Error bounds on the π population of C4 in tropothione

Tropothione, C₇H₆S, is the planar ring C(S)–CH–CH–CH–CH–CH–CH, numbered 1 to 7 in that order, with S8 on C1. The ring atoms lie on a circle in the yz plane, with z pointing from its centre to C1 and numbers increasing from +z towards +y, and outside bonds are radial. Its bonds, and their symmetric copies, are C1–C2 = 1.45, C2–C3 = 1.37, C3–C4 = 1.43, C4–C5 = 1.37, C1–S8 = 1.68 and C–H = 1.09 Å. Ĥ is the Coulomb Hamiltonian of 8 π electrons (56 more are frozen) in 8 orbitals: π₁² π₂² π₃² π₄² of Hartree–Fock (RHF) in cc-pVDZ, and the 4 virtual π combinations closest to the STO-3G space. Its rounded integrals define a finite-basis problem, not the continuum one. Energies are in mEh, with totals counted from E(RHF) = −666.065 Eh. The Fock levels are π₁ −523, π₂ −423 (26% on C1), π₃ −406 (27% each on C3 and C6), π₄ −283 (49% on S8), π₅ 114 (32% on C1), π₆ 124 (24% each on C2 and C7), π₇ 384 (28% on C1) and π₈ 390 (26% each on C4 and C5). Percentages are uncertified weights of orbitals on atoms and, below, of vectors in excitations i → a of the RHF determinant (only the largest are listed).

ψ is the lowest of 900 ¹A₁ states (in C₂v), and A is the π population of C4, the number of electrons in its atomic orbital, averaged over its C₂v images. Operators are projected on these states. Atomic orbitals are the valence STO-3G functions, projected on the active orbitals and Löwdin-orthogonalized. Enclose ⟨A⟩ in ψ from the means E, a and standard deviations σ, Δ of Ĥ, A in trial states φ: configuration interaction truncated by excitation rank. A sharp floor under the second level may be used. Bounds are rounded outwards. Widths are taken from the printed bounds; other table entries, intermediate steps and diagnostics use unrounded values.

As an exception, ratios quoted in the text come from the printed numbers. Bounds on sin θ and the margin after ± are rounded up, and the worst-case cos θ down.

The one-electron matrix of A has the rounded eigenvalues 0 (×6), 0.5 (×2). Filling the unrounded ones from either end with 4 pairs gives A₋ = 0 ≤ A ≤ A₊ = 2. Shell by shell, RHF gives 2×0.1403 (π₁) + 2×0.2117 (π₂) + 2×0.0356 (π₃) + 2×0.0964 (π₄) ≈ 0.968. The determinant's Δ² = 2×0.0970² (π₃ → π₈) + 2×0.0931² (π₂ → π₅) + 2×0.0843² (π₃ → π₆) + 2×0.0758² (π₁ → π₅) + 2×0.0628² (π₄ → π₅) + 2×0.0477² (π₂ → π₇) + … ≈ 0.282², and its σ² = 256² is 5.3% π₄² → π₅², 5.3% π₂ π₃ → π₅ π₆ and 5.1% π₃² → π₆². The second ¹A₁ level (65% π₄ → π₅), rounded down, is β = 123. A verified Cholesky factorization of Ĥ − β plus a rank-one term proves that only ψ lies below it (this step needs the whole matrix, and is not timed below).

Write ψ = φ cos θ + χ sin θ, with χ ⊥ φ. Any admixture of levels above β adds to the spread of φ's energy, so (Temple, Eckart) tan θ ≤ σ/(β − E), which for CISD is 99.67/(123 + 82.7): at worst, sin θ = 0.4361 and cos θ = 0.8998. If B ⪰ 0 has mean b in φ, Cauchy–Schwarz gives ⟨B⟩ ≥ ⟨ψ|B|φ⟩²/b ≥ (b cos θ − Δ sin θ)²/b for a positive bracket (Weinhold). Here a = 0.974 and Δ = 0.2461. For B = A the bracket is 0.974×0.8998 − 0.2461×0.4361 = 0.769, so ⟨A⟩ ≥ 0.769²/0.974 ≈ 0.60. For B = 2 − A the bracket is 1.026×0.8998 − 0.2461×0.4361 = 0.816, so ⟨A⟩ ≤ 2 − 0.816²/1.026 ≈ 1.36. Without Δ, the bound a ± (A₊ − A₋) sin θ = 0.974 ± 0.873 is 2.3 times as wide.

The same steps for each trial state, with the milliseconds taken to find it, give:
φ | dimension | ms | E | σ | a | Δ | sin θ ≤ | lower | upper
RHF | 1 | <0.1 | 0.0 | 256 | 0.968 | 0.282 | 0.902 | 0.02 | 1.97
CISD | 81 | 0.6 | −82.7 | 99.7 | 0.974 | 0.246 | 0.437 | 0.60 | 1.36
CISDT | 289 | 4 | −84.2 | 94.6 | 0.976 | 0.243 | 0.416 | 0.63 | 1.33
CISDTQ | 611 | 25 | −90.6 | 23.4 | 0.977 | 0.238 | 0.109 | 0.91 | 1.05
CISDTQ5 | 819 | 59 | −90.7 | 19.5 | 0.977 | 0.237 | 0.0911 | 0.92 | 1.03
CISDTQ56 | 891 | 71 | −90.9 | 2.58 | 0.977 | 0.237 | 0.0121 | 0.971 | 0.984

The RHF value, 0.9678, is first excluded by CISDTQ56, and that proves that correlation in this space raises ⟨A⟩ by 0.003 to 0.017. The width at CISDTQ56 is 134% of 0.00970, the distance from RHF's 0.96777 to the uncertified true 0.97747.

Diagonalization (uncertified) gives E₀ = −90.90 and ⟨A⟩ = 0.9775, and locates the slack. For some of the trial states, the table compares the bound on sin θ that an exact E₀ would allow with the true value, and then shows what the error χ is made of and how much it changes ⟨A⟩:
φ | E − E₀ | Eckart's √((E − E₀)/(β − E₀)) | true sin θ | χ | cosine of χ and (A − a)φ | linear term, sin 2θ ⟨χ, Aφ⟩ | ⟨A⟩ − a
CISD | 8.2 | 0.20 | 0.097 | 55% quadruples | 0.066 | 0.0031 | 0.0032
CISDT | 6.7 | 0.18 | 0.080 | 80% quadruples | 0.039 | 0.0015 | 0.0016
CISDTQ | 0.27 | 0.036 | 0.012 | 51% 6-fold excitations | 0.023 | 0.00013 | 0.00014
CISDTQ5 | 0.17 | 0.029 | 0.0091 | 93% 6-fold excitations | 0.012 | 5.2×10⁻⁵ | 5.6×10⁻⁵
CISDTQ56 | 0.0022 | 0.0033 | 0.00088 | 50% 7-fold excitations | 0.0024 | 9.8×10⁻⁷ | 1.0×10⁻⁶

At CISDT, the bound on sin θ is 5.2 times the truth: it allows for an error only 214 above E₀, while the root-mean-square excitation is 1190. For CISDT, (A − a)φ is 89% singles and χ mainly quadruples, and taking the two as parallel overstates the linear term 26-fold.

With CISDTQ56's sin θ ≤ 0.0121, the same quantity at some other places (* averaged over equivalent places) is bounded too:
place | range | RHF | a | Δ | lower | upper
C1 | [0, 2] | 0.818 | 0.856 | 0.615 | 0.841 | 0.871
C2* | [0, 2] | 0.954 | 0.962 | 0.416 | 0.951 | 0.973
C3* | [0, 2] | 0.939 | 0.957 | 0.415 | 0.947 | 0.968
S8 | [0, 2] | 1.46 | 1.350 | 0.556 | 1.336 | 1.364

This proves the order C1 < {C3, C2, C4} < S8.